Raising a lower bound a few operators at a time: the out-of-plane π and unpaired electrons of the radical [N]=NCl

The radical ClN₂ (SMILES [N]=NCl, with its heavy atoms numbered from the left). Bond lengths in Å: N1–N2 1.13; N2–Cl 1.83. We keep 5 electrons in 4 localized ROHF/6-31G orbitals of the doublet, and freeze the other 26. Filled in the mean field: 1 = π(N1–N2), 2 = p(Cl). Half filled: 3 = σ*(N1–N2–Cl). Empty: 4 = π*(N1–N2).

Let a_p and b_p remove an up and a down electron from orbital p, and E_pq = a_p†a_q + b_p†b_q. Then H = Σ h_pq E_pq + ½ Σ (pq|rs) (E_pq E_rs − δ_qr E_ps) is defined by these rounded integrals, with h_pq = h_qp and (pq|rs) = (qp|rs) = (rs|pq). Any others are set to zero. That can drop small repulsion integrals, apart from their mean field, which we add to h. With that and the rounding, this H is only a model of the active space. Energies are in millihartree.
h11 = −1978, h22 = −1860, h33 = −1828, h44 = −1569, h12 = −51, h14 = 125, h24 = 5
(11|11) = 555, (11|22) = 230, (11|33) = 327, (11|44) = 563, (22|22) = 523, (22|33) = 400, (22|44) = 232, (33|33) = 421, (33|44) = 336, (44|44) = 596
(12|12) = 3, (13|13) = 10, (14|14) = 180, (23|23) = 21, (24|24) = 10, (34|34) = 13
(11|12) = −2, (11|14) = −18, (11|24) = −35, (22|12) = 5, (22|14) = −38, (22|24) = 37, (33|12) = 4, (33|14) = −34, (33|24) = 10, (44|12) = −6, (44|14) = 11, (44|24) = −39
(12|14) = −19, (13|34) = −5, (14|24) = −8, (23|34) = 2

E₀ is the lowest energy of this finite-basis H for 5 electrons with total spin 1/2. ⟨H⟩ is linear in the moments γ_pq = ⟨E_pq⟩ and Γ(pq|rs) = ⟨E_pq E_rs⟩ − δ_qr γ_ps, the spin-free one- and two-electron reduced density matrices (RDMs). As H is real, we can take the state to be real, with γ_pq = γ_qp and Γ(pq|rs) = Γ(rs|pq) = Γ(qp|sr). Minimizing ⟨H⟩ over all values of the moments that meet a chosen set of necessary conditions is a semidefinite program, and gives a lower bound (the variational 2-RDM method, or bootstrap).

Our operators are the excitations E_pq, the triplet excitations M_pq = √6 b_p†a_q, the singlet pairs S_pq = b_q a_p + b_p a_q, the triplet pairs T_pq = √6 a_q a_p, the hole pairs S† and T†, and c_p = √2 a_p and c†. The square roots only clear fractions. Averaging a state over all directions of its spin leaves γ and Γ unchanged, so we always do so, for trial states too. Then γ and Γ determine the averages of our operators' products. Normal ordering gives
⟨E_pq†E_rs⟩ = δ_pr γ_qs + Γ(qp|rs)
⟨M_pq†M_rs⟩ = 3δ_pr γ_qs − Γ(qp|rs) − 2Γ(qs|rp)
⟨S_pq†S_rs⟩ = Γ(pr|qs) + Γ(ps|qr)
⟨T_pq†T_rs⟩ = Γ(pr|qs) − Γ(ps|qr)
For holes, add 2δ_pq w_rs + 2δ_rs w_pq − δ_ps w_rq − δ_rq w_ps to each Γ(pq|rs), where w = δ − γ.

The N-representability conditions that we impose are:
- Sum rules, two for the number of electrons and one for the total spin: R = Σ γ_pp − 5, R_pq = Σ_r Γ(pq|rr) − 4γ_pq and V = Σ Γ(pq|qp) + 4 are zero.
- Box bounds: 0 ≤ γ_pp ≤ 2, 0 ≤ Γ(pp|qq) ≤ 4, and any other γ is within ±1 and Γ within ±2.
- ⟨A†A⟩ ≥ 0 for each single operator A above.
- The square O†O has ⟨O†O⟩ ≥ 0 for every real combination O of the operators in a chosen basis, so that their moment matrix ⟨A†B⟩ is positive semidefinite. It has a block for each type of operator, and the constant 1 counts as type E. Complete blocks give the P (S, T), Q (S†, T†) and G (E, M) conditions.

This H is small enough to diagonalize, so we do that first. To make a trial state, we take the main kets of the exact lowest state, and optimize and round their amplitudes. This trial state, which we don't normalize, gives an upper bound. In its kets, pq creates the singlet pair a_p†b_q† + a_q†b_p†, pp creates a_p†b_p†, and a lone p creates a_p†.
ψ = 50|11 22 3⟩ − 10|22 44 3⟩ − |12 44 3⟩ − |22 34 1⟩
Its energy is U ≈ −6125.738, and its correlation energy, counted from its first ket, is 37. The orbitals hold 1.92, 2.00, 1.00 and 0.08 electrons. By the gap we mean U minus the lower bound, and by a gain or loss a rise or fall of the lower bound. We also solve with complete blocks beforehand, and use that bound and E₀ to judge our progress and decide when to stop.

We start with these operators in the basis:
Complete blocks: S, T
The bound is then −6297.5.

At each step we look for single operators or small groups that would rule out the current minimizer, and shortlist them, mainly by cheap estimates that use ψ. We try each candidate by solving again, and keep the one that raises the bound most per operator. Those that we show or work through are picked afterwards: the winner, and a sample that favours large gains and violations. Choices are made before rounding, and ties or very near ties are broken arbitrarily. Gains, losses and computed bounds follow from the rounded gaps, so a very small gain or loss shows as zero. Moments, matrix entries, weights and other diagnostics are each rounded from unrounded values, so they can disagree in the last digits, or show as zero when small. Numbers are computed in floating point unless they are called proved. Proved bounds are rounded outwards, and the windows between them come from the printed numbers, as do percentages. By the minimizer we mean the optimal moments, taken near their analytic centre if they aren't unique.

In tables, O combines the new operators, and perhaps some already in the basis, so that its square has a negative average at the minimizer.

Steps 1 to 3, showing only what we keep:
step | gap | add | O | ⟨O†O⟩ | in ψ | gain
1 | 171.8 | T14†, T24† | T14† + T24† | −6.6 | <0.01 | 43.7
2 | 128.1 | T12† | T12† − T14† | −4.0 | <0.01 | 24.5
3 | 103.6 | S12†, S14† | S12† − S14† | −1.9 | <0.01 | 40.3

The dual solution is a certificate: it writes ⟨H⟩ as the bound plus nonnegative terms, such as weighted squares. A term's slack is its value in ψ, so the slacks add up to the gap and show where the bound, or ψ, falls short. In a tight certificate, an operator's square can therefore have a large weight only if the operator nearly annihilates ψ. A certificate's split into squares isn't unique, so squares that we quote in different places can come from different splits. If a square averages to −v at the minimizer, forcing it up to zero should raise the bound by about kv²/2, where k is its stiffness. A new operator often gains more than that, since it allows other squares too. One extra solve gives the stiffness of every square: 1/k = gᵀ(∇²Φ)⁻¹g, where g is the gradient of that average with respect to the independent moments, and Φ = −μ Σ log det is the interior-point solver's barrier, summed over the blocks and scalar inequalities, at the central path's point with μ = gap/200.

Step 4. The gap is 63.3. We try 22 candidates, and show 12.
Slack in each block or other part of the certificate, leaving out any that rounds to zero: single operators 6, S 45, T 12.
(a) The minimizer has Γ(11|12) = 1.06 (0.00 in ψ; coefficient −4 in ⟨H⟩, counting every term with this moment), γ11 = 1.87, γ12 = 0.05, γ22 = 1.89, Γ(11|11) = 1.74, Γ(11|22) = 3.63 and Γ(12|21) = −1.78. For O = S11† − S12†,
⟨O†O⟩ = [4 − 4γ11 + 2Γ(11|11)] + [2 − γ11 − γ22 + Γ(11|22) + Γ(12|21)] − 2[2Γ(11|12) − 2γ12] = 0.00 + 0.09 − 4.04 = −3.95, against 0.19 in ψ.
Adding S11† would give the enlarged matrix the lowest eigenvalue −2.0, whose eigenvector's square has stiffness 3.1, which suggests a gain of 6.2. It gains 5.5.
(b) The minimizer has Γ(22|24) = −0.47 (0.00 in ψ; coefficient 74 in ⟨H⟩) and Γ(11|24) = 0.17 (0.00 in ψ; coefficient −70 in ⟨H⟩). For A = E24, B = E11 and C = E22,
⟨A†A⟩ = γ44 + Γ(24|42) = 0.20
⟨A†B⟩ = Γ(11|24) = 0.17, ⟨B†B⟩ = γ11 + Γ(11|11) = 3.61
⟨A†C⟩ = γ24 + Γ(22|24) = −0.41, ⟨B†C⟩ = Γ(11|22) = 3.63, ⟨C†C⟩ = γ22 + Γ(22|22) = 3.68
So O = A − 0.9B + 0.9C has ⟨O†O⟩ = −0.82, against 0.13 in ψ.
Adding E11, E22 and E24 would give eigenvalue −0.31 and stiffness 460, so we expect 22. They gain 17.1.
(c) The minimizer has Γ(22|24) = −0.47 (0.00 in ψ; coefficient 74 in ⟨H⟩), γ24 = 0.06, γ44 = 0.16, Γ(22|22) = 1.79, Γ(22|44) = 0.22 and Γ(24|42) = 0.04. For O = M24 − 0.9 M22,
⟨O†O⟩ = [3γ44 − 2Γ(22|44) − Γ(24|42)] + 0.81[3γ22 − 3Γ(22|22)] − 1.8[3γ24 − 3Γ(22|24)] = 0.00 + 0.24 − 2.86 = −2.62, against less than 0.01 in ψ.
Adding M22 and M24 would give eigenvalue −1.5 and stiffness 21, so we expect 24. They gain 18.0.
Gains from other candidates: E11, E12 and E22 → 9.2; M11 and M12 → 2.7; M11, M12 and M22 → 7.5; M12 and M22 → 2.5; M21 and M22 → 2.9; M21, M22 and M24 → 19.6; S22† → 4.1; S24† → 3.2; T23† and T34† → 5.9.
We keep M22 and M24.

Step 5. The gap is 45.3. We try 22 candidates, and show 7.
Terms with most slack, taking at most one from each block: the square of S44 + 0.43 S11 − 0.2 S24 − 0.18 S12 + … with weight 62 has 16; the square of S11† with weight 46 has 7.
The off-diagonal moments that lower the minimizer's energy most, relative to ψ, are Γ(14|22) = 0.50 (0.03 in ψ; coefficient −76 in ⟨H⟩), Γ(14|14) = −0.49 (−0.38 in ψ; coefficient 180 in ⟨H⟩), Γ(14|41) = −0.08 (0.00 in ψ; coefficient 180 in ⟨H⟩) and Γ(14|33) = 0.20 (0.02 in ψ; coefficient −68 in ⟨H⟩).
The minimizer has Γ(14|22) = 0.50 (0.03 in ψ; coefficient −76 in ⟨H⟩), γ22 = 1.927, γ44 = 0.132, Γ(11|44) = 0.13, Γ(12|24) = −0.089, Γ(14|41) = −0.08 and Γ(22|22) = 1.854. For O = M14 + M22,
⟨O†O⟩ = [3γ44 − 2Γ(11|44) − Γ(14|41)] + [3γ22 − 3Γ(22|22)] − 2[2Γ(12|24) + Γ(14|22)] = 0.22 + 0.22 − 0.64 = −0.20, against 0.24 in ψ.
Adding M14 would give eigenvalue −0.11 and stiffness 19, so we expect 0.1. It gains 0.2.
Other candidates:
add | lowest eigenvector of the enlarged matrix | eigenvalue −v | eigenvector's square in ψ | k | kv²/2 | gain
E11, E12, E22 | 0.7 E12 − 0.5 E11 + 0.5 E22 | −1.3 | 0.10 | 10 | 8.5 | 7.8
M11, M12 | 0.7 M12 + 0.7 M11 − 0.2 M22 − 0.1 M24 | −3.6 | 0.15 | 2.0 | 13 | 6.7
M11, M12, M21 | 0.7 M11 + 0.5 M21 + 0.5 M12 − 0.3 M22 | −5.1 | 0.07 | 4.2 | 55 | 11.2
M11, M21 | 0.7 M21 + 0.6 M11 − 0.3 M22 + 0.08 M24 | −4.0 | <0.01 | 2.2 | 18 | 9.4
M21 | 0.7 M21 − 0.7 M22 + 0.3 M24 | −1.5 | <0.01 | 0.45 | 0.5 | 1.6
S11† | 0.7 S11† − 0.7 S12† + 0.2 S14† | −2.4 | 0.09 | 5.0 | 14 | 5.1
We keep S11†, which puts a singlet pair into π(N1–N2).

Step 6. The gap is 40.2. We try 22 candidates, and show 11.
Slack by part: single operators 0.3, S 25.3, S† 7.2, T 7.4.
(a) The minimizer has Γ(13|32) = −1.58 (0.00 in ψ; coefficient 0 in ⟨H⟩) and Γ(12|33) = 1.18 (0.01 in ψ; coefficient 8 in ⟨H⟩). For A = T13† and B = T23†,
⟨A†A⟩ = 6 − 3γ11 − 3γ33 + Γ(11|33) − Γ(13|31) = 0.21
⟨A†B⟩ = −3γ12 + Γ(12|33) − Γ(13|32) = 2.28, ⟨B†B⟩ = 6 − 3γ22 − 3γ33 + Γ(22|33) − Γ(23|32) = 0
So O = A − B has ⟨O†O⟩ = −4.4, against 0.14 in ψ.
Adding T13† and T23† would give eigenvalue −2.2 and stiffness 2.0, so we expect 4.8. They gain 2.3, though neither helps alone.
(b) The minimizer has Γ(12|12) = 1.13 (0.00 in ψ; coefficient 3 in ⟨H⟩). For A = S11† and B = S22†,
⟨A†A⟩ = 4 − 4γ11 + 2Γ(11|11) = 0.00
⟨A†B⟩ = 2Γ(12|12) = 2.26, ⟨B†B⟩ = 4 − 4γ22 + 2Γ(22|22) = 0
So O = A − B has ⟨O†O⟩ = −4.5, against 0.15 in ψ.
Adding S22† would give eigenvalue −3.1 and stiffness 3.0, so we expect 14. It gains 4.4.
(c) The minimizer has Γ(12|33) = 1.18 (0.01 in ψ; coefficient 8 in ⟨H⟩), γ11 = 1.90, γ33 = 0.97, Γ(12|21) = −1.87 and Γ(33|33) = 0.19. For O = E21 − 0.6 E33,
⟨O†O⟩ = [γ11 + Γ(12|21)] + 0.36[γ33 + Γ(33|33)] − 1.2Γ(12|33) = 0.03 + 0.42 − 1.42 = −0.97, against 0.35 in ψ.
Adding E21 and E33 would give eigenvalue −0.71 and stiffness 8.8, so we expect 2.2. They gain 2.6.
Gains from other candidates: E12 and E21 → 1.2; E12 and E33 → 2.4; E13 and E23 → 1.9; E14 and E41 → 7.0; M12, M21 and M33 → 6.6; M21 → 3.6; S24† → 7.4; S44† → 18.1.
We keep S44†, which puts a singlet pair into π*(N1–N2). To see why S11† and S44† go together, note that S11†|22 44 3⟩ = S44†|11 22 3⟩. These kets have amplitudes −10 and 50 in ψ, so they cancel in S11† + 0.2 S44†. Its square averages to 0 in ψ, against 0.15 for S11† alone. The new certificate has S44† in the square of S11† + 0.24 S44† + 0.2 S14† − 0.08 S12†, with weight 56, and its cross terms with S44† supply 53 of the coefficient 180 of Γ(14|14) in ⟨H⟩.

Step 7. The gap is 22.08. We try 22 candidates, and show 10.
Slack by part: single operators 0.5, M 0.1, S 17.3, S† 0.2, T 4.0.
(a) The minimizer has Γ(12|22) = −0.97 (0.01 in ψ; coefficient 10 in ⟨H⟩), Γ(12|12) = 1.16 (0.00 in ψ; coefficient 3 in ⟨H⟩), γ11 = 1.90, γ12 = 0.10, γ22 = 1.93, Γ(11|22) = 3.70, Γ(12|21) = −1.87 and Γ(22|22) = 1.86. For O = M12 + M21 − 0.9 M22,
⟨O†O⟩ = [3γ22 − 2Γ(11|22) − Γ(12|21)] + [3γ11 − 2Γ(11|22) − Γ(12|21)] + 0.81[3γ22 − 3Γ(22|22)] − 6Γ(12|12) + 5.4Γ(12|22) − 1.8[3γ12 − 3Γ(12|22)] = 0.26 + 0.17 + 0.17 − 6.96 − 5.24 − 5.78 = −17.38, against 0.3 in ψ.
Adding M12 and M21 would give eigenvalue −6.2 and stiffness 1.2, so we expect 23, except that a gain can't exceed the gap. They gain 4.16, and separately they gain 1.68 and 2.70.
(b) For O = M21 − M22,
⟨O†O⟩ = [3γ11 − 2Γ(11|22) − Γ(12|21)] + [3γ22 − 3Γ(22|22)] − 2[3γ12 − 3Γ(12|22)] = 0.17 + 0.21 − 6.42 = −6.04, against less than 0.01 in ψ.
Adding M21 would give eigenvalue −3.1 and stiffness 0.87, so we expect 4.2. It gains 2.70.
(c) The minimizer has Γ(14|22) = 0.21 (0.03 in ψ; coefficient −76 in ⟨H⟩) and Γ(11|22) = 3.70 (3.84 in ψ). For A = S12† and B = S24†,
⟨A†A⟩ = 2 − γ11 − γ22 + Γ(11|22) + Γ(12|21) = 0.00
⟨A†B⟩ = −γ14 + Γ(12|24) + Γ(14|22) = 0.26, ⟨B†B⟩ = 2 − γ22 − γ44 + Γ(22|44) + Γ(24|42) = 0.03
So O = A − 0.9B has ⟨O†O⟩ = −0.44, against 0.002 in ψ.
Adding S24† would give eigenvalue −0.40 and stiffness 68, so we expect 5.4. It gains 6.94.
Gains from other candidates: E12 and E33 → 1.61; E14 and E21 → 0.84; E21 and E33 → 1.85; E23 and E32 → 4.85; S22† → 2.99; S33† → 3.12; T13† and T23† → 1.23.
We keep S24†, which puts a singlet pair into p(Cl) and π*(N1–N2). Since S24† puts an electron into the nearly full p(Cl), it nearly annihilates ψ, and its square averages to about 0 there. The new certificate has S24† in the square of S14† + 0.3 S24† − 0.16 S12† − 0.14 S11† + …, with weight 104, and its cross terms with S24† supply −63 of the coefficient −102 of γ12 in ⟨H⟩.

Step 8. The gap is 15.14. We try 22 candidates, and show 8.
Slack by part: single operators 1.4, S 11.2, S† 0.2, T 2.2, T† 0.1.
Terms with most slack: the square of S33 + 0.52 S44 + 0.32 S22 + 0.16 S11 + … with weight 17 has 7.1; the square of T34 − 0.38 T13 + 0.36 T23 with weight 2.3 has 2.0.
(a) The minimizer has Γ(12|12) = 1.49 (0.00 in ψ; coefficient 3 in ⟨H⟩), γ11 = 1.90, γ22 = 1.91, Γ(11|11) = 1.90 and Γ(22|22) = 1.82. For O = S11† − S22†,
⟨O†O⟩ = [4 − 4γ11 + 2Γ(11|11)] + [4 − 4γ22 + 2Γ(22|22)] − 4Γ(12|12) = 0.20 + 0.00 − 5.96 = −5.76, against 0.15 in ψ.
Adding S22† would give eigenvalue −3.2 and stiffness 2.8, so we expect 14. It gains 5.24.
(b) The minimizer has Γ(12|22) = −0.66 (0.01 in ψ; coefficient 10 in ⟨H⟩), Γ(11|22) = 3.71 and Γ(12|21) = −1.88. For O = M12 − M22,
⟨O†O⟩ = [3γ22 − 2Γ(11|22) − Γ(12|21)] + [3γ22 − 3Γ(22|22)] + 6Γ(12|22) = 0.19 + 0.27 − 3.96 = −3.50, against 0.28 in ψ.
Adding M12 would give eigenvalue −1.8 and stiffness 0.36, so we expect 0.58. It gains 0.49.
Gains from other candidates: E12 and E33 → 0.35; E13 and E23 → 1.34; E23 and E32 → 4.17; M12 and M21 → 2.85; M42 → 0.92; T13† and T23† → 1.64.
We keep S22†, which puts a singlet pair into p(Cl). Since S22† puts an electron into the nearly full p(Cl), it nearly annihilates ψ, and its square averages to about 0 there. The new certificate has S22† in the square of S22† + 0.14 S24† + …, with weight 104, and its cross terms with S22† supply 58 of the coefficient 74 of Γ(22|24) in ⟨H⟩.

Step 9. The gap is 9.90. We try 20 candidates, and show 10.
Slack by part: single operators 1.1, S 8.6, S† 0.1, T 0.1.
Terms with most slack: the square of S33 + 0.41 S44 + 0.22 S22 + 0.16 S11 + … with weight 23 has 5.3.
(a) The minimizer has Γ(13|32) = −1.00 (0.00 in ψ; coefficient 0 in ⟨H⟩), γ22 = 1.96, γ33 = 1.04, Γ(11|22) = 3.76, Γ(12|21) = −1.89, Γ(12|33) = 0.03 and Γ(33|33) = 0.10. For O = M12 − 0.5 M33,
⟨O†O⟩ = [3γ22 − 2Γ(11|22) − Γ(12|21)] + 0.25[3γ33 − 3Γ(33|33)] + [Γ(12|33) + 2Γ(13|32)] = 0.25 + 0.71 − 1.97 = −1.01, against 1.0 in ψ.
Adding M12 and M33 would give eigenvalue −0.92 and stiffness 3.8, so we expect 1.6. They gain 0.66, and separately they gain 0.00 and 0.30.
(b) The minimizer has Γ(13|31) = −1.01 and Γ(23|32) = −1.00. For O = E13 + E23,
⟨O†O⟩ = [γ33 + Γ(13|31)] + [γ33 + Γ(23|32)] + 2Γ(13|32) = 0.03 + 0.04 − 2.00 = −1.93, against 0.03 in ψ.
Adding E13 and E23 would give eigenvalue −1.0 and stiffness 11, so we expect 5.5. They gain 0.85.
(c) The minimizer has Γ(23|23) = −0.42 (0.00 in ψ; coefficient 21 in ⟨H⟩). For A = S22† and B = S33†,
⟨A†A⟩ = 4 − 4γ22 + 2Γ(22|22) = 0.00
⟨A†B⟩ = 2Γ(23|23) = −0.85, ⟨B†B⟩ = 4 − 4γ33 + 2Γ(33|33) = 0.04
So O = A + B has ⟨O†O⟩ = −1.7, against 0 in ψ.
Adding S33† would give eigenvalue −0.87 and stiffness 21, so we expect 7.9. It gains 5.46.
Gains from other candidates: E13 and E43 → 0.24; E31 and E34 → 0.36; M12, M21 and M33 → 0.77; M21 and M33 → 0.75; M33 → 0.30; S13† and S23† → 0.89; T13† and T23† → 0.81.
We keep S33†, which puts a singlet pair into σ*(N1–N2–Cl).

Step 10. The gap is 4.44. We try 22 candidates.
Slack by part: single operators 0.93, S 3.26, S† 0.17, T 0.03, T† 0.05.
As a check, we then solve for each operator not yet in block M, with these gains: M11 → 0.03; M12 → 0.24; M13 → 0.00; M14 → 0.26; M21 → 0.02; M23 → 0.00; M31 → 0.00; M32 → 0.00; M33 → 1.01; M34 → 0.00; M41 → 0.00; M42 → 0.01; M43 → 0.00; M44 → 0.26.
The best of these is also the best of our candidates. We keep M33, which flips the spin in σ*(N1–N2–Cl).

Step 11. The gap is 3.43. We try 22 candidates, and show 8.
Terms with most slack: the square of S34 − 0.29 S13 with weight 17 has 1.7; the square of S13† with weight 13 has 0.5.
add | eigenvector | −v | in ψ | k | kv²/2 | gain
E13, E23 | 0.7 E23 + 0.7 E13 | −0.14 | 0.016 | 2.5 | 0.02 | 0.02
E21, E24, E44 | 0.9 E21 + 0.3 E24 − 0.2 E44 | −0.0061 | 0.0016 | 3700 | 0.07 | 0.17
M12 | M22 + 0.2 M12 + 0.1 M24 + … | −0.010 | 0.0047 | 1500 | 0.08 | 0.20
M14, M41 | 0.9 M14 + 0.3 M24 − 0.2 M41 + 0.1 M33 | −0.063 | 0.033 | 720 | 1.4 | 1.96
M14, M41, M44 | 0.8 M14 + 0.4 M24 + 0.3 M44 − 0.2 M41 + … | −0.071 | 0.031 | 510 | 1.3 | 2.49
M44 | 0.7 M44 + 0.7 M24 + … | −0.029 | 0.0012 | 590 | 0.25 | 0.30
S13†, S23† | 0.7 S13† + 0.7 S23† | −0.16 | 0.016 | 2.5 | 0.03 | 0.03
S13†, S34† | S13† − 0.2 S34† | −0.062 | 0.078 | 970 | 1.9 | 0.56
We keep M14 and M41. Note that M14|22 44 3⟩ = −M41|11 22 3⟩. These kets have amplitudes −10 and 50 in ψ, so they cancel in M14 − 0.2 M41. Its square averages to 0.0035 in ψ, against 0.23 for M14 alone. The new certificate has M41 in the square of M14 − 0.2 M41 + 0.06 M33 + …, with weight 48, and its cross terms with M41 supply 59 of the coefficient 180 of Γ(14|14) in ⟨H⟩.

Step 12. The gap is 1.474. We try 17 candidates, and show 6.
Slack by part: single operators 0.06, M 0.51, S 0.70, S† 0.09, T 0.02, T† 0.09.
(a) The minimizer has Γ(24|44) = 0.012 (0.000 in ψ; coefficient −78 in ⟨H⟩), Γ(44|44) = 0.087 (0.078 in ψ), Γ(22|44) = 0.170 (0.157 in ψ), γ44 = 0.087 and Γ(24|42) = −0.08. For O = M44 + 0.9 M24,
⟨O†O⟩ = [3γ44 − 3Γ(44|44)] + 0.81[3γ44 − 2Γ(22|44) − Γ(24|42)] − 5.4Γ(24|44) = 0.000 + 0.001 − 0.065 = −0.064, against 0.0021 in ψ.
Adding M44 would give eigenvalue −0.038 and stiffness 770, so we expect 0.56. It gains 0.530.
(b) The minimizer has Γ(13|32) = −0.45 (0.00 in ψ; coefficient 0 in ⟨H⟩). For A = T23† and B = T13†,
⟨A†A⟩ = 6 − 3γ22 − 3γ33 + Γ(22|33) − Γ(23|32) = 0
⟨A†B⟩ = −3γ12 + Γ(12|33) − Γ(13|32) = 0.43, ⟨B†B⟩ = 6 − 3γ11 − 3γ33 + Γ(11|33) − Γ(13|31) = 0.10
So O = A − 0.9B has ⟨O†O⟩ = −0.69, against 0.12 in ψ.
Adding T13† and T23† would give eigenvalue −0.38 and stiffness 0.11, so we expect 0.008. They gain 0.008, though neither helps alone. The new minimizer satisfies this square mainly by moving Γ(13|32) from −0.45 to −0.02.
Gains from other candidates: E13 and E23 → 0.009; M21 → 0.111; M42 → 0.151; S13† and S23† → 0.009.
We keep M44, which flips the spin in π*(N1–N2).

With 16 operators added, the bound is −6126.682 and the gap is 0.944. We stop here to keep the program small.

To judge what completing one block would gain, we can add up kv²/2 over the negative eigenvectors that it would have at the last minimizer:
block | lowest eigenvalue | Σ kv²/2 | gain
E | −0.12 | 0.10 | 0.234
M | −0.083 | <0.001 | 0.363
S† | −0.13 | <0.001 | 0.097
T† | −0.087 | <0.001 | 0.013
Completing every block, which gives all of P, Q and G, would leave a gap of 0.209. Adding the T1 and T2 conditions as well, ⟨O†O + OO†⟩ ≥ 0 for every cubic O, would leave 0.133.

To see which of the first 11 choices still matter, we take each out of the final basis in turn:
operators | gain when added | loss if removed now
T14†, T24† | 43.7 | 17.92
T12† | 24.5 | 15.04
S12†, S14† | 40.3 | 22.98
M22, M24 | 18.0 | 1.138
S11† | 5.1 | 11.85
S44† | 18.1 | 6.90
S24† | 6.94 | 2.20
S22† | 5.24 | 7.31
S33† | 5.46 | 5.56
M33 | 1.01 | 2.82
M14, M41 | 1.96 | 2.19

For a proof in whole numbers, we take the conditions that we chose, and leave out operators or split blocks wherever that loses little. We then search for whole numbers near their sum-of-squares certificate for 40⟨H⟩, by lattice reduction and simulated annealing, having found nothing good enough for 20⟨H⟩. Each Gram matrix Z below is given by its lower triangle. It is positive semidefinite, since in Gaussian elimination every pivot is positive, and so Σ Z_AB ⟨A†B⟩ ≥ 0.

M14: 2372
M24: 296 1448
M44: −133 526 278
M41: −468 −30 37 93
M33: 126 −40 −30 −26 9
Pivots: 2372, 1411, 62, 0.09, 0.06

S14: 7163
S44: 591 3050
S24: −1120 −123 179
S11: 42 610 −13 123
S33: 56 114 −19 22 67
S12: −88 −168 15 −33 −5 10
S22: 26 51 −4 10 0 −3 1
Pivots: 7163, 3001, 3.6, 0.16, 32, 0.26, 0.01

S14†: 5084
S22†: −26 3235
S11†: 228 20 2353
S24†: 1204 564 −367 1615
S33†: −156 210 78 59 483
S12†: −1172 23 −87 −145 5 422
S44†: 115 49 488 −48 16 −37 103
Pivots: 5084, 3235, 2343, 1152, 457, 135, 0.11

T14†: 2982
T24†: 108 346
T12†: −500 130 152
Pivots: 2982, 342, 4.0

Single squares, with |O|² = O†O: 560|M21|² + 2760|S23†|² + 2320|T23†|²
Sum rules: −32967 R + 5948 R11 + 320 R12 − 2520 R14 + 3788 R22 + 720 R24 + 7132 R33 + 6248 R44 + 200 V
Subtract the averages of all these from 40⟨H⟩. For example, these coefficients of 40⟨H⟩ split as follows:
γ14: 10000 = 222 (M) − 1082 (S†) + 780 (T†) + 10080 (sum rules)
Γ(12|21): 120 = −560 (single squares) + 10 (S) + 422 (S†) − 152 (T†) + 400 (sum rules)
Γ(13|31): 400 = 400 (sum rules)
Γ(14|14): 7200 = 2808 (M) + 2440 (S) + 1952 (S†)
Γ(14|22): −3040 = 30 (S) − 290 (S†) − 260 (T†) − 2520 (sum rules)
Γ(23|32): 840 = 440 (single squares) + 400 (sum rules)
The remainder is −244893 − 90γ22 + 25Γ(11|44) + 15Γ(33|33), which by the box bounds is at least −245073.
So E₀ ≥ −245073/40. The computed bound was −6126.682, so this shorter proof gives up 0.143.

With the trial state, we have proved −6126.825 ≤ E₀ ≤ −6125.737, a window of 1.088, or 2.9% of ψ's correlation energy. Our earlier diagonalization gave E₀ ≈ −6125.870, so the lower bound is off by 0.955 and the upper by 0.133.